Lower bounds from spin-reflection positivity for a C₁₁H₁₁ radical with one square in the extended Hubbard model

The molecule is C₁₁H₁₁, with the SMILES [CH2]C(=C)C1=C(C(=C)C=C)C=C1. Its 11 carbons, numbered in that order, have one π orbital each, and the 11 bonds are 1–2–3, 4–5–6–7, 8–9, 10–11, 2–4, 4–11, 5–10 and 6–8. The Hamiltonian is H = −t Σ hᵢⱼ + U Σ nᵢ↑nᵢ↓ + V Σ (nᵢ − 1)(nⱼ − 1), where hᵢⱼ = Σσ (c†ᵢσ cⱼσ + h.c.) hops along a bond. Here t = 1, U = 3 and V = 0.5 on the bonds, so energies are in units of t.

E(M) is the lowest energy of this finite lattice model with 11 π electrons and Sᶻ = M, that is, with total spin at least M. We certify these energies and the spin gap.

Bounds are rounded outwards (lower ones down, upper ones up), unless marked ≈. Differences and percentages come from the printed numbers, and errors marked < are rounded up.

Atoms 1, 3, 4, 6, 9 and 10 form one sublattice, against five in the other, and we start from half the difference, M = 1/2. Exchange particles and holes for the down spins, with a sign on one sublattice. A state becomes a 462×462 matrix W, indexed by the occupations a of six up electrons and b of six down holes. H acts as L(W) = TW + WT + D∘W, where T is the spinless hopping, ∘ multiplies entries, and D(a, b) = ½Σᵢⱼ Vᵢⱼ(aᵢ − bᵢ)(aⱼ − bⱼ) with Vᵢᵢ = 3. Moving one electron from atom 1 to 2 costs D = 3 − 0.5 = 2.5. The matrix V has no eigenvalue below 1.80, so the cross term −a·Vb is minus a Gram matrix.

Replacing a Hermitian W by |W| can't raise that term and changes no other, so some lowest state has W₀ ⪰ 0 (Lieb). If W ≻ 0 and L(W) ⪰ eW, then E(1/2) tr(W₀W) = tr(W₀L(W)) ≥ e tr(W₀W). This matrix form of Barta's bound needs only 462×462 factorizations for 213,444 amplitudes. The Hückel levels are ±2.387, ±1.732, ±1.350, ±0.694 and 0 (three times). W = 1 has L(W) = 2T, so the lowest six give e ≈ 2×(−6.163) = −12.326. The best determinant found gives −6.80550 and a converged Lanczos vector −7.53262. Errors below are measured from the latter, as shares of the correlation energy between the two, 0.72712.

The matrix exp(−βT) is a projected spin-density-wave state, and multiplying its entries by exp(−gD), a Jastrow factor, keeps it positive. With tr W² = 1 and δ = 10⁻⁷ added to the diagonal, the largest e and the Rayleigh quotient bracket E(1/2) (a dash is below −100):

β | g = 0 | g = 0.05 | g = 0.1 | g = 0.2 | g = 0.3
0.3 | [−9.3, −5.2] | [−9.5, −4.8] | [−9.8, −4.4] | [−10.2, −3.6] | [−10.6, −3.0]
0.5 | [−9.2, −6.54] | [−8.6, −6.3] | [−8.8, −6.0] | [−9.3, −5.2] | [−9.8, −4.4]
0.7 | [−29, −6.92] | [−10.7, −6.93] | [−8.25, −6.80] | [−8.8, −6.2] | [−9.3, −5.4]
1.5 | [–, −6.56] | [−44, −6.99] | [−17.6, −7.25] | [−8.35, −7.33] | [−8.7, −6.90]
3 | [–, −6.1] | [−60, −6.68] | [−29, −7.07] | [−14.4, −7.38] | [−11.4, −7.14]
10 | [–, −6.0] | [−74, −6.58] | [−49, −6.98] | [−36, −7.33] | [−32, −7.13]

The best lower bound here, at β = 0.7 and g = 0.1, errs by 99%, and the best upper bound, at β = 3 and g = 0.2, by 21%. The latter state's own lower bound is worse than that of W = 1. Lanczos vectors grown from W = 1 needn't be positive, so δ is tuned for their lower bounds.

steps | least eigenvalue of W | δ | E(1/2) ≥ | error | E(1/2) ≤ | error
4 | −0.02 | 0.03 | −8.82 | 177% | −6.483 | 144%
8 | −0.006 | 0.03 | −8.42 | 122% | −7.378 | 21%
12 | −0.006 | 0.03 | −9.12 | 218% | −7.501 | 4.3%
16 | −9×10⁻⁴ | 0.01 | −9.49 | 269% | −7.518 | 2.0%
24 | −0.002 | 0.1 | −10.89 | 462% | −7.5303 | 0.32%
32 | −3×10⁻⁴ | 0.003 | −8.76 | 169% | −7.53230 | 0.044%
48 | 2×10⁻⁷ | 10⁻⁵ | −7.563 | 4.2% | −7.53262 | <0.002%

After 108 Lanczos steps, W's eigenvalues begin 0.699, 0.462, 0.234, 0.210 and 0.164. With δ = 10⁻⁹ it proves −7.53263 ≤ E(1/2) ≤ −7.53262, in 3.6 s. Other sectors go the same way.

M | size of W | free electrons | E(M) ≥ | E(M) ≤ | E(M) − E(M − 1)
1/2 | 462 | −12.326 | −7.5327 | −7.5326 | –
3/2 | 330 | −12.326 | −7.3906 | −7.3905 | [0.1420, 0.1422]
5/2 | 165 | −10.938 | −6.5909 | −6.5908 | [0.7996, 0.7998]
7/2 | 55 | −8.238 | −4.9335 | −4.9334 | [1.6573, 1.6575]
9/2 | 11 | −4.774 | −2.8621 | −2.8620 | [2.0713, 2.0715]
11/2 | 1 | 0.000 | 0.0000 | 0.0000 | [2.8620, 2.8621]

So the ground state is a doublet, and the lowest state of higher spin is 0.1420 to 0.1422 above it, against 0.000 for free electrons.